Intermediate Hamiltonians for the attractive Hellmann potential in two dimensions

In the continuum in two dimensions, H = −½∇² + V(r) in atomic units, with V(r) = −(1 + 0.5e^(−2r))/r. Bound the lowest level E with |m| = 1 and with |m| = 2, by splitting off a solvable Coulomb Hamiltonian H₀ and projecting the rest on N functions. Errors, in brackets, are relative to the binding energy.

Bounds are rounded outwards (lower ones down, upper ones up), and the Sturmians' κ and Z in the safe direction. Errors come from the printed numbers.

Write H = H₀ + W with W > 0. By Cauchy–Schwarz, W ≥ Σ|i⟩(B⁻¹)ᵢⱼ⟨j| for any N functions, where Bᵢⱼ = ⟨i|1/W|j⟩. Bazley takes H₀'s lowest eigenstates, so the levels are bounded below by those of an N×N matrix, but capped at the first level of H₀ that is left out. Ritz's upper bound uses ⟨i|W|j⟩ in place of B⁻¹. Integrals and eigenvalues are enclosed in interval arithmetic, and errors are measured from the middle of a validated node count's interval. The tables give that matrix's lowest eigenvalue, the cap, and the resulting bounds.

For |m| = 1, −0.23905046 < E < −0.23905045, and the next level is between −0.08343 and −0.08342. The base potential −1.5/r leaves W = 0.5(1 − e^(−2r))/r. H₀'s levels begin −0.5, −0.18 and −9/98, and its first two reduced radial functions are r^(3/2) e^(−r) and (1 − 2r/5)r^(3/2) e^(−3r/5). In the first, ⟨1/W⟩ ≈ 4.14771, whose inverse 0.241097 replaces ⟨W⟩ = 7/24 ≈ 0.291667. For N = 2, with normalized functions, B ≈ [[4.147711, −1.418409], [−1.418409, 12.02402]] and B⁻¹ ≈ [[0.251232, 0.0296365], [0.0296365, 0.0866629]].
N | matrix's lowest | cap | lower | Ritz | lower, next level
1 | −0.2589 | −0.18 | −0.259 (8.3%) | −0.208 (13%) | −0.1800 (116%)
2 | −0.2542 | −9/98 | −0.255 (6.7%) | −0.2306 (3.5%) | −0.0919 (10%)
3 | −0.2530 | −1/18 | −0.253 (5.8%) | −0.2326 (2.7%) | −0.0884 (6.0%)
4 | −0.2524 | −9/242 | −0.253 (5.8%) | −0.2333 (2.4%) | −0.0882 (5.7%)
6 | −0.2520 | −0.02 | −0.252 (5.4%) | −0.2338 (2.2%) | −0.0879 (5.4%)

The deeper base −5.2/r, tuned for N = 6, has the levels −1352/225, −2.1632 and −1352/1225. In its lowest state, ⟨1/W⟩ ≈ 0.1421782, whose inverse 7.03343 replaces ⟨W⟩ = 620308312/67671675 ≈ 9.16644. For N = 2, with normalized functions, B ≈ [[0.1421782, −0.05014123], [−0.05014123, 0.4139777]] and B⁻¹ ≈ [[7.34727, 0.889905], [0.889905, 2.52337]].
N | matrix's lowest | cap | lower | Ritz | lower, next level
1 | 1.025 | −2.1632 | −2.17 (808%) | 3.16 (1420%) | −2.17 (2500%)
2 | −0.1662 | −1352/1225 | −1.104 (362%) | −0.110 (54%) | −1.11 (1230%)
3 | −0.24011 | −1352/2025 | −0.668 (179%) | −0.2296 (4.0%) | −0.668 (701%)
4 | −0.24274 | −1352/3025 | −0.447 (87%) | −0.2358 (1.4%) | −0.447 (436%)
6 | −0.24275 | −1352/5625 | −0.2428 (1.6%) | −0.2358 (1.4%) | −0.241 (189%)
The cap sets the lower bound on E at N = 1, 2, 3 and 4.

Bound Coulomb states are not complete, but the Sturmians Sₙ, which are r^(3/2) e^(−κr) times Laguerre polynomials orthonormal in the weight 1/r, are. With a base −Z/r, they make H₀ + ½κ² diagonal, with entries κ(n + 1.5) − Z for n = 0, 1, …. Projecting W on Sₙ/r then proves E ≥ −½κ² if that diagonal plus B⁻¹ is positive, and no omitted entry is negative. Any Z ≥ 1.5 keeps W positive, and Z is taken about as large as the omitted entries allow. The Ritz column uses its own κ, at which −½κ² is its result. For N = 1, κ = 0.6936 and Z = 1.73 give the entries −0.6896 and 0.004, and B⁻¹ ≈ 0.689730 lifts the first to 0.00013. For N = 2, κ = 0.69182 and Z = 2.42 give the entries −1.38227, −0.69045 and 0.00137. Then B ≈ [[0.72290887, 0.019615595], [0.019615595, 0.72788968]], and the sum [[0.00204247, −0.0373053], [−0.0373053, 0.684390]] has determinant 6.2×10⁻⁶.
N | κ | Z | lower | Sturmian Ritz | time
1 | 0.6936 | 1.73 | −0.2406 (0.65%) | −0.2375 (0.65%) | 80 ms
2 | 0.69182 | 2.42 | −0.23931 (0.11%) | −0.23844 (0.26%) | 0.2 s
3 | 0.69155 | 3.1 | −0.239121 (0.030%) | −0.23878 (0.11%) | 0.3 s
4 | 0.69148 | 3.8 | −0.239073 (0.0094%) | −0.23893 (0.050%) | 0.6 s
6 | 0.6914528 | 5.1 | −0.2390535 (0.0013%) | −0.239030 (0.0086%) | 0.9 s
From below, one Sturmian beats the best result with six bound states.

For |m| = 2, −0.080156675 < E < −0.080156674, and the next level is between −0.040887 and −0.040886. With the base −1.5/r, H₀'s levels begin −0.18, −9/98 and −1/18, and its first two reduced radial functions are r^(5/2) e^(−3r/5) and (1 − 6r/35)r^(5/2) e^(−3r/7). In the first, ⟨1/W⟩ ≈ 10.01082, whose inverse 0.0998919 replaces ⟨W⟩ = 3903/32768 ≈ 0.119110. For N = 2, with normalized functions, B ≈ [[10.0108, −3.37022], [−3.37022, 22.0041]] and B⁻¹ ≈ [[0.105323, 0.0161316], [0.0161316, 0.0479168]].
N | matrix's lowest | cap | lower | Ritz | lower, next level
1 | −0.0801081 | −9/98 | −0.0919 (15%) | −0.0608 (24%) | −0.0919 (125%)
2 | −0.08159 | −1/18 | −0.0816 (1.8%) | −0.0787 (1.8%) | −0.0556 (36%)
3 | −0.08147 | −9/242 | −0.0815 (1.7%) | −0.0791 (1.3%) | −0.04158 (1.7%)
4 | −0.08139 | −9/338 | −0.0814 (1.6%) | −0.07929 (1.1%) | −0.04157 (1.7%)
6 | −0.08132 | −9/578 | −0.0814 (1.6%) | −0.07941 (0.93%) | −0.04155 (1.6%)
The cap sets the lower bound on E at N = 1.

The deeper base −3.4/r, tuned for N = 6, has the levels −0.9248, −578/1225 and −578/2025. In its lowest state, ⟨1/W⟩ ≈ 0.923232, whose inverse 1.08315 replaces ⟨W⟩ ≈ 1.28831. For N = 2, with normalized functions, B ≈ [[0.923232, −0.308440], [−0.308440, 2.02319]] and B⁻¹ ≈ [[1.14128, 0.173991], [0.173991, 0.520794]].
N | matrix's lowest | cap | lower | Ritz | lower, next level
1 | 0.1584 | −578/1225 | −0.472 (489%) | 0.364 (554%) | −0.472 (1050%)
2 | −0.06038 | −578/2025 | −0.286 (257%) | −0.0500 (38%) | −0.286 (599%)
3 | −0.079330 | −578/3025 | −0.192 (140%) | −0.0785 (2.1%) | −0.192 (370%)
4 | −0.0801810 | −578/4225 | −0.1369 (71%) | −0.080114 (0.053%) | −0.1369 (235%)
6 | −0.0801855 | −0.08 | −0.080186 (0.037%) | −0.080123 (0.042%) | −0.0800 (96%)
The cap sets the lower bound on E at N = 1, 2, 3 and 4.

With Sturmians, the entries are κ(n + 2.5) − Z. For N = 1, κ = 0.429 and Z = 1.5 give the entries −0.4275 and 0.0015, and B⁻¹ ≈ 0.498676 lifts the first to 0.071. For N = 2, κ = 0.4004013 and Z = 1.8 give the entries −0.79899675, −0.39859545 and 0.00180585. Then B ≈ [[1.251564337, 0.002517920139], [0.002517920139, 1.254182189]], and the sum [[6.55284×10⁻⁶, −0.00160409], [−0.00160409, 0.398740]] has determinant 4.0×10⁻⁸.
N | κ | Z | lower | Sturmian Ritz | time
1 | 0.429 | 1.5 | −0.0921 (15%) | −0.0801528 (0.0048%) | 90 ms
2 | 0.4004013 | 1.8 | −0.0801607 (0.0050%) | −0.0801537 (0.0037%) | 0.2 s
3 | 0.4003958 | 2.2 | −0.0801584 (0.0022%) | −0.0801545 (0.0027%) | 0.4 s
4 | 0.4003937 | 2.6 | −0.08015756 (0.0011%) | −0.0801551 (0.0020%) | 0.6 s
6 | 0.4003921 | 3.4 | −0.08015692 (0.00031%) | −0.08015591 (0.00095%) | 1.0 s
From below, two Sturmians beat the best result with six bound states.